Diamagnetism and the Landau bound combined

(a) A particle in the plane has H = Π² + V, where Π = p − A and ħ = 2m = 1. The field curl A is B = 8r² − 1/2, and V = 2r⁴. Enclose its lowest energy E₀ over all angular momenta.
(b) As in (a), with B = 8r² − 1.

Bounds are rounded outwards (lower ones down, upper ones up). Gaps and percentages come from the rounded numbers as printed.

(a) As [Π₁, Π₂] = iB, Π² − B is a square. By the diamagnetic inequality also Π² ≥ div W − W² for any radial field W, with div W = W′ + W/r. Mixing them in shares θ and 1 − θ gives H ≥ U = V + θB + (1 − θ)(div W − W²).

θ = 1 has U = 2r⁴ + 8r² − 1/2, and so E₀ ≥ −1/2 = −0.5.

θ = 0 with W = r²/3 + 4r/3 has
  U = 2r⁴ + (−r⁴/9 − 8r³/9 − 16r²/9 + r + 8/3) = 17r⁴/9 − 8r³/9 − 16r²/9 + r + 8/3
  U − 21/8 = 17r⁴/9 − 8r³/9 − 16r²/9 + r + 1/24 = (r − 3/4)²(17r²/9 + 35r/18 + 2/27) + r²/432 + 5r/288 ≥ 0
so E₀ ≥ 21/8 > 2.62.

θ = 1/3 with W = 2r²/3 + 7r/3 has
  U = 2r⁴ + (1/3)(8r² − 1/2) + (2/3)(−4r⁴/9 − 28r³/9 − 49r²/9 + 2r + 14/3) = 46r⁴/27 − 56r³/27 − 26r²/27 + 4r/3 + 53/18
  U − 53/18 = 46r⁴/27 − 56r³/27 − 26r²/27 + 4r/3 = r(r − 1)²(46r/27 + 4/3) ≥ 0
so E₀ ≥ 53/18 > 2.94.

Upper bound. Take A azimuthal, of size 2r³ − r/4. Radial states see the potential 4r⁶ + r⁴ + r²/16. Take ψ = (1 + 2r²)φ with φ = e^(−5r²/2), so that ψ′/φ = −10r³ − r. Averaging over the normalized φ², ⟨rⁿ⁺²⟩/⟨rⁿ⟩ = (n + 2)/10, so ⟨r²⟩ = 1/5, ⟨r⁴⟩ = 2/25, ⟨r⁶⟩ = 6/125, ⟨r⁸⟩ = 24/625 and ⟨r¹⁰⟩ = 24/625. Then
  norm = ⟨4r⁴ + 4r² + 1⟩ = 8/25 + 4/5 + 1 = 53/25
  kinetic = ⟨100r⁶ + 20r⁴ + r²⟩ = 24/5 + 8/5 + 1/5 = 33/5
  potential = ⟨16r¹⁰ + 20r⁸ + 33r⁶/4 + 5r⁴/4 + r²/16⟩ = 384/625 + 96/125 + 99/250 + 1/10 + 1/80 = 18909/10000
and E₀ ≤ (33/5 + 18909/10000)/(53/25) = 84909/21200 < 4.01.

So 2.94 ≤ E₀ ≤ 4.01, a gap of 31% of ⟨Π²⟩ (3.49). Numerically (uncertified) E₀ ≈ 3.955. On the same scale the lower bounds −0.50, 2.62 and 2.94 miss it by 128%, 38% and 29%, and the upper by 1.6%.

(b) θ = 1 has U = 2r⁴ + 8r² − 1, and so E₀ ≥ −1.

θ = 0 with W = r²/3 + 4r/3 has
  U = 2r⁴ + (−r⁴/9 − 8r³/9 − 16r²/9 + r + 8/3) = 17r⁴/9 − 8r³/9 − 16r²/9 + r + 8/3
  U − 21/8 = 17r⁴/9 − 8r³/9 − 16r²/9 + r + 1/24 = (r − 3/4)²(17r²/9 + 35r/18 + 2/27) + r²/432 + 5r/288 ≥ 0
so E₀ ≥ 21/8 = 2.625.

θ = 1/4 with W = r²/3 + 13r/6 has
  U = 2r⁴ + (1/4)(8r² − 1) + (3/4)(−r⁴/9 − 13r³/9 − 169r²/36 + r + 13/3) = 23r⁴/12 − 13r³/12 − 73r²/48 + 3r/4 + 3
  U − 14/5 = 23r⁴/12 − 13r³/12 − 73r²/48 + 3r/4 + 1/5 = (r − 4/5)²(23r²/12 + 125r/64 + 5/16) + 29r³/960 + 13r²/200 ≥ 0
so E₀ ≥ 14/5 = 2.8.

Upper bound. Take A azimuthal, of size 2r³ − r/2. Radial states see the potential 4r⁶ + r²/4. Take ψ = (1 + r²)φ with φ = e^(−2r²), so that ψ′/φ = −4r³ − 2r. Averaging over the normalized φ², ⟨rⁿ⁺²⟩/⟨rⁿ⟩ = (n + 2)/8, so ⟨r²⟩ = 1/4, ⟨r⁴⟩ = 1/8, ⟨r⁶⟩ = 3/32, ⟨r⁸⟩ = 3/32 and ⟨r¹⁰⟩ = 15/128. Then
  norm = ⟨r⁴ + 2r² + 1⟩ = 1/8 + 1/2 + 1 = 13/8
  kinetic = ⟨16r⁶ + 16r⁴ + 4r²⟩ = 3/2 + 2 + 1 = 9/2
  potential = ⟨4r¹⁰ + 8r⁸ + 17r⁶/4 + r⁴/2 + r²/4⟩ = 15/32 + 3/4 + 51/128 + 1/16 + 1/16 = 223/128
and E₀ ≤ (9/2 + 223/128)/(13/8) = 799/208 < 3.842.

So 2.800 ≤ E₀ ≤ 3.842, a gap of 32% of ⟨Π²⟩ (3.29). Numerically (uncertified) E₀ ≈ 3.7842. On the same scale the lower bounds −1.000, 2.625 and 2.800 miss it by 145%, 35% and 30%, and the upper by 1.8%.